Vibrational levels v = 0 to 3 of ⁸⁵Rb¹⁶O

The ²Π state of ⁸⁵Rb¹⁶O, not rotating and with electron spin ignored, is modelled in cm⁻¹ on the whole line by

H = −1.803 d²/dx² + V, V = 16170y² − 900y³ + 1700y⁴ − 300y⁵, y = 1 − e⁻ˣ < 1.

Here x = 1.2(r − 2.498) for a bond length r in Å, and the reduced mass 13.46 u gives the kinetic coefficient K = 1.803. V was fitted to CCSD(T)/def2-TZVPP energies from 2.21 to 3.01 Å (rms error 3 cm⁻¹ about its unrounded minimum) and made to keep a single well outside that range; the rounded numbers define H.

Enclose the eigenvalues E₀ < … < E₃. Could a single Morse curve have these 4 levels? All claims are about this model, not about experiment.

Bounds, including derived ones and any figure marked "at least", are rounded outwards (lower ones down, upper ones up). Unless stated otherwise, widths and differences come from the printed numbers.

A lower bound on E₃ from a trial function needs one on E₄ first. The Morse curve M = 16140(y − 0.0009)² − 2 lies under V, since V − M ≈ 1.987 + 29.05y + 30y² − 900y³ + 1700y⁴ − 300y⁵ is never negative for y ≤ 1 (Sturm's theorem). Its levels, 340.8698(v + ½) − 1.803(v + ½)² − 2, are lower bounds by the min–max principle: E₀ ≥ 167.9, E₁ ≥ 505.2, E₂ ≥ 838.9, E₃ ≥ 1168.9 and E₄ ≥ 1495.4.

As trial functions take φ_v = exp(−(94.38 − v)x − 95e⁻ˣ) L_v^(188.76 − 2v)(190e⁻ˣ), with L a Laguerre polynomial. They are the eigenfunctions of a Morse curve close to 16272(y − 0.00126)², and their mean energies ε and variances σ² are rational. Kato's inequalities, ε − σ²/(β − ε) ≤ E_v ≤ ε + σ²/(ε − α) for E_(v−1) ≤ α < ε < β ≤ E_(v+1), pass each level's best bound so far to its neighbour. Going down, the first step is 1174.7049 − 24.99/(1495.4 − 1174.7049) for E₃. Going up from E₀ ≤ 170.421, the first step is 508.5351 + 8.421/338.1141 for E₁.

v | ε | σ² | lower | upper
0 | 170.4201 | 4.578 | 170.406 | 170.421
1 | 508.5351 | 8.421 | 508.509 | 508.560
2 | 843.2992 | 10.78 | 843.266 | 843.332
3 | 1174.7049 | 24.99 | 1174.626 | 1174.781

Lehmann's method uses all functions at once: if (H − λ)(H − 1495.4) is negative on a j-dimensional space, at least j levels lie between λ and 1495.4, and as at most 4 lie below that, E_(4−j) > λ. Take exp(−(91.38 + k)x − 95e⁻ˣ) for k = 0, …, N − 1, which span φ₀ to φ₃ at N = 4. With Ritz values from above, the widths, in parts per million of the fundamental (338.1 cm⁻¹), are as follows. The first row is the table above, and the others are taken before rounding. Only the first row's time includes optimizing the exponents.

functions | E₀ | E₁ | E₂ | E₃ | time
one each | 44 | 150 | 200 | 460 | 300 ms
N = 4 | 0.74 | 9.6 | 40 | 220 | 6 ms
N = 8 | <0.001 | <0.001 | 0.0040 | 0.15 | 8 ms
N = 12 | <0.001 | <0.001 | <0.001 | <0.001 | 10 ms

Combining the same 4 functions divides the width by 59 for E₀, and by 2.1 for E₃. For v = 1, ε is provably below E_v (by 0.0027), so the mean alone would have been a false upper bound. The best of these enclosures for ⁸⁵Rb¹⁶O, rounded outwards, are:

v | E_v | E_v − 2E_(v−1) + E_(v−2)
0 | [170.40866, 170.40867] | –
1 | [508.53778, 508.53779] | –
2 | [843.29599, 843.29600] | [−3.37093, −3.37089]
3 | [1174.67588, 1174.67589] | [−3.37834, −3.37830]

A Morse spectrum has equal second differences, so these levels are not one. Extrapolating it from the lowest three gives 3E₂ − 3E₁ + E₀ for v = 3. That lies in [1174.68326, 1174.68333], and is too high by at least 0.0073 cm⁻¹.

Gaps and ratios use the printed bounds unless stated. Intermediate decimals and uncertified values are each rounded from full precision.